Delsarte–Yudin bounds for 41 axes on ℝP³ with the Yukawa repulsion exp(−4r)/r

N = 41 undirected axes in ℝ⁴ act as classical particles. Two at an angle θ have the distance r = sin θ. (As unit quaternions they are orientations of a rigid body, and θ is half the rotation angle.) The energy E sums exp(−4r)/r over all 820 pairs, and E₀ is its minimum.

Bounds are rounded outwards (lower ones down, upper ones up). Gaps come from the printed bounds, and shares of the gap are rounded so that they add up.

Write exp(−4r)/r as f(t), with t = cos²θ. The zonal polynomials of ℝP³ are P₁ = (4t − 1)/3, P₂ = (16t² − 12t + 1)/5, P₃ = (64t³ − 80t² + 24t − 1)/7, P₄ = (256t⁴ − 448t³ + 240t² − 40t + 1)/9, P₅ = (1024t⁵ − 2304t⁴ + 1792t³ − 560t² + 60t − 1)/11, … By the addition theorem, each structure factor S_k = 1 + (2/41) Σ_pairs P_k(t) is a sum of squares. For h = Σ c_k P_k,
E = 840.5 c₀ − 20.5 h(1) + Σ_pairs (f − h) + 20.5 Σ_(k≥1) c_k S_k,
so E₀ ≥ 840.5 c₀ − 20.5 h(1) if h ≤ f and c₁, c₂, … ≥ 0.

Where should h touch f? The uniform moments are ⟨t^j⟩ = 1/4, 1/8, 5/64, 7/128, 21/512, … If S₁ to S_m vanished, a particle's 40 partners would have Σ t^j = 41⟨t^j⟩ − 1 = 37/4, 33/8, 141/64, 159/128, 349/512, … up to j = m. Rule m, the Gauss or Radau quadrature for these sums, puts w partners at each root t of a polynomial. As f's derivatives are nonnegative, its Hermite interpolant there is an h ≤ f. Each has c_k ≥ 0, and proves E₀ ≥ 20.5 Σ w f. The last column is the rule's own 1 + Σ w P_(m+1)(t), which no real configuration can make negative. All entries are calculated from the unrounded t and w.
m | polynomial | t (w) | f(t) | lower bound | S_(m+1)
1 | 160t − 37 | 0.231 (40) | 0.03420 | 28.0 | −6.4
2 | t(74t − 33) | 0 (19.26), 0.446 (20.74) | 0.01832, 0.06842 | 36.32 | −3.3
3 | 496t² − 312t + 21 | 0.077 (27), 0.552 (13) | 0.02229, 0.1029 | 39.749 | −0.88
4 | t(112t² − 80t + 9) | 0 (9.11), 0.140 (19.55), 0.574 (11.34) | 0.01832, 0.02640, 0.1128 | 40.222 | 2.7
At m = 5, 384t³ + 80t² − 192t + 15 has a root outside (0, 1). Rule 4 has S₆ = 2.4, S₇ = −1.9, S₈ = 2.3, S₉ = 0.66, S₁₀ = 1.8.

For an explicit h of degree 4, round the nodes to 0, 0.15, 0.15, 0.55, 0.55 (doubled where h is tangent). Calculated unrounded and shown to 6 decimals, f's divided differences are
order 0: 0.018316, 0.027145, 0.027145, 0.101873, 0.101873
order 1: 0.058863, 0.074854, 0.18682, 0.416919
order 2: 0.106604, 0.279915, 0.575248
order 3: 0.315112, 0.738332
order 4: 0.76949
h = 0.018316 + 0.058863t + 0.106604t(t − 0.15) + 0.315112t(t − 0.15)² + 0.76949t(t − 0.15)²(t − 0.55)
= 0.018316 + 0.04044t + 0.15635t² − 0.338955t³ + 0.76949t⁴
= 0.06357 + 0.227769 P₁ + 0.217037 P₂ + 0.110212 P₃ + 0.027052 P₄.
Here f − h = t(t − 0.15)²(t − 0.55)² f⁽⁵⁾(ξ)/120 ≥ 0, h(1) = 0.64564 and E₀ ≥ 40.19.

Rule 4 violates S₇ ≥ 0. Linear programs go further, with h ≤ f proved in interval arithmetic.
degree | k > 4 held at S_k ≈ 0 | nearest shells t (w) with w ≥ 0.01, uncertified | lower bound | next S_k ≤ −0.002 (k ≤ 18) | seconds
7 | 7 | 0.031 (15.84), 0.183 (13.19), 0.578 (10.97) | 40.269 | S₈ = −0.17 | 0.05
8 | 7, 8 | 0.046 (14.42), 0.192 (11.78), 0.579 (10.92) | 40.273 | – | 0.06

The best of 1000 numerical descents has, numerically, 22 kinds of site, with t from 0 to 0.656. Its verified energy gives 40.273 ≤ E₀ ≤ 40.439. Random positions average 76.15, so the correlation energy (the amount that the upper bound saves) is 35.71. Relative to the correlation energy, the gap is 35% at degree 1, 12% at 2, 1.9% at 3, 0.61% at 4, 0.48% at 7 and 0.46% at 8.

Of the remaining gap of 0.166, Σ (f − h) supplies 48.1% (all shares are uncertified, and from unrounded values). Here the trial's pairs are assigned to the relaxed optimum's nearest shell in t:
r | partners, relaxed | partners, trial | share of gap
0.649 | 10.9 | 11.27 | 43.6%
0.899 | 11.8 | 10.05 | 4.1%
0.977 | 14.4 | 13.8 | 0.3%
1.000 | 2.88 | 4.88 | 0.1%
The S_k supply 51.9%. Forbidding P_k at degree 8 adds the last column to the relative gap. A 0 means zero within the solvers' tolerance.
k | c_k | relaxed S_k | trial S_k | share of gap | loss
1 | 0.237 | 0 | 9.5×10⁻⁵ | 0.3% | 66%
2 | 0.233 | 0 | 0.00097 | 2.8% | 31%
3 | 0.125 | 0 | 0.0032 | 4.9% | 11%
4 | 0.0337 | 0 | 0.055 | 23.1% | 1.1%
5 | 0 | 2.9 | 3.0 | 0% | 0
6 | 0 | 1.4 | 0.88 | 0% | 0
7 | 0.00286 | 0 | 0.31 | 11.0% | 0.14%
8 | 0.00126 | 0 | 0.63 | 9.8% | 0.012%

No slack term can exceed the gap, so a ground state has every r ≥ 0.38 (by interval bounds on the last f − h; the trial's least is 0.587) and S₁ ≤ 0.166/(20.5c₁) ≤ 0.035.